Spin-polarized electrons in a Landau level at ν = 5/11 with V₁, V₃ and V₅ repulsion: bounds in the thermodynamic limit

Spin-polarized electrons are restricted to a Landau level of the infinite plane, at filling ν = 5/11. Pairs of relative angular momentum m have the energies V₁ = 1, V₃ = 0.4 and V₅ = 0.1, and the others none. The magnetic length is 1. Bound e, the least energy per particle of a translation-invariant state.

Bounds are rounded outwards (lower ones down, upper ones up). Gaps come from the printed numbers.

Uniform Hartree–Fock has e₀ = 2ν Σ V_m = 15/11. Fourier components b_G of the local filling add Σ b_G² U(G)/(2ν), where U = 4 Σ V_m L_m(G²) exp(−G²/2) = (6 − (54/5) G² + (22/5) G⁴ − (14/15) G⁶ + (1/12) G⁸ − (1/300) G¹⁰) exp(−G²/2). These periodic states (the crystals are triangular), averaged over translations, bound e from above. Each shows its first shells with |b_G| > 0.002, with U at the unrounded G, and r collects the other shells and the rounding.
Stripes of wave number 1.4, G ≈ 1.40, 2.80, 4.20: e₀ + (11/10)·[2·0.315²·(−1.561) + 2·0.045²·(−0.831) + 2·0.097²·(−0.231) + r] ≤ 1.015, with r ≈ −9×10⁻⁵.
Electron crystal, G ≈ 1.82, 3.15, 3.63: e₀ + (11/10)·[6·0.198²·(−1.285) + 6·0.044²·(−0.651) + 6·0.008²·(−0.439) + r] ≤ 1.023, with r ≈ −0.0002.
Two-electron bubbles, G ≈ 1.28, 2.22, 2.57: e₀ + (11/10)·[6·0.177²·(−1.514) + 6·0.031²·(−1.071) + 6·0.057²·(−0.943) + r] ≤ 1.006, with r ≈ −0.0165.
Three-electron bubbles, G ≈ 1.05, 1.82, 2.10: e₀ + (11/10)·[6·0.173²·(−0.969) + 6·0.039²·(−1.285) + 6·0.060²·(−1.120) + r] ≤ 1.118, with r ≈ −0.014.

The pair projector on m has the Fourier transform 4π L_m(q²) exp(−q²/2), with Laguerre's L_m. A positive-definite interaction costs at least its Hartree energy less its self-energy, which for that projector is ν − (−1)^m per particle. Pairs with even m don't occur, so their energies can be changed freely, and the others can be lowered. So use any pair energies w_m with w_m ≤ V_m for odd m and P(x) = Σ w_m L_m(x) ≥ 0 for x = q² ≥ 0. Then e ≥ −(6/11) Σ_even w_m + (16/11) Σ_odd w_m.
With w₀, …, w₄ = 1.87, 1, 0.75, 0.4, 0.2, Σ w_m L_m(x) = 4.22 − 4.5 x + 3.15 x²/2! − 1.2 x³/3! + 0.2 x⁴/4!. An exact root count shows P ≥ 0, with local minima of 0.0013 at q ≈ 1.53 and 0.0013 at q ≈ 3.11. So e ≥ (−6/11)·2.82 + (16/11)·1.4 ≥ 0.498.
With w₀, …, w₆ = 1.624, 1, 0.658, 0.4, 0.23, 0.1, 0.05, Σ w_m L_m(x) = 4.062 − 5.236 x + 4.988 x²/2! − 3.32 x³/3! + 1.48 x⁴/4! − 0.4 x⁵/5! + 0.05 x⁶/6!. An exact root count shows P ≥ 0, with local minima of 0.0012 at q ≈ 1.51, 0.017 at q ≈ 2.72 and 0.35 at q ≈ 3.76. So e ≥ (−6/11)·2.562 + (16/11)·1.5 ≥ 0.784.

The table gives the best such bound, with w_m to six places, as more m are used, so its rows are separate certificates that can beat the more coarsely rounded working above. It also describes the dual optimum (uncertified): the rings where P = 0, which carry all its structure factor, and its pairs per particle in each channel, which would be 10/11 without correlations.
m ≤ | e ≥ | gap | first rings, q | pairs, m = 1, 3, … | time
0 | 0.000 | 281% | – | – | 6 ms
2 | 0.000 | 281% | – | – | 80 ms
4 | 0.498 | 142% | 1.52, 3.11 | 0.47, 0.08 | 0.3 s
6 | 0.786 | 61% | 1.51, 2.73, 3.78 | 0.42, 0.50, 1.65 | 0.2 s
8 | 0.786 | 61% | 1.51, 2.73, 3.78 | 0.42, 0.51, 1.64, 2.43 | 0.2 s
12 | 0.793 | 59% | 1.49, 2.80, 3.52 | 0.47, 0.28, 2.12, 1.65 | 0.3 s
20 | 0.793 | 59% | 1.49, 2.83, 3.47 | 0.48, 0.23, 2.18, 1.59 | 0.5 s
32 | 0.793 | 59% | 1.49, 2.82, 3.37 | 0.48, 0.24, 2.19, 1.58 | 1 s
So 0.793 ≤ e ≤ 1.006, with the lower bound from the row m ≤ 12, whose own certificate isn't printed. Gaps are shares of e₀ − 1.006 ≈ 0.358, and include the trial state's error.

Other fillings, with m ≤ 20:
ν | e ≥ | e ≤ | best state tried
1/6 | 0.000 | 0.026 | electron crystal
1/4 | 0.029 | 0.210 | electron crystal
1/3 | 0.313 | 0.525 | electron crystal
2/5 | 0.575 | 0.801 | electron crystal
1/2 | 0.976 | 1.170 | two-electron bubbles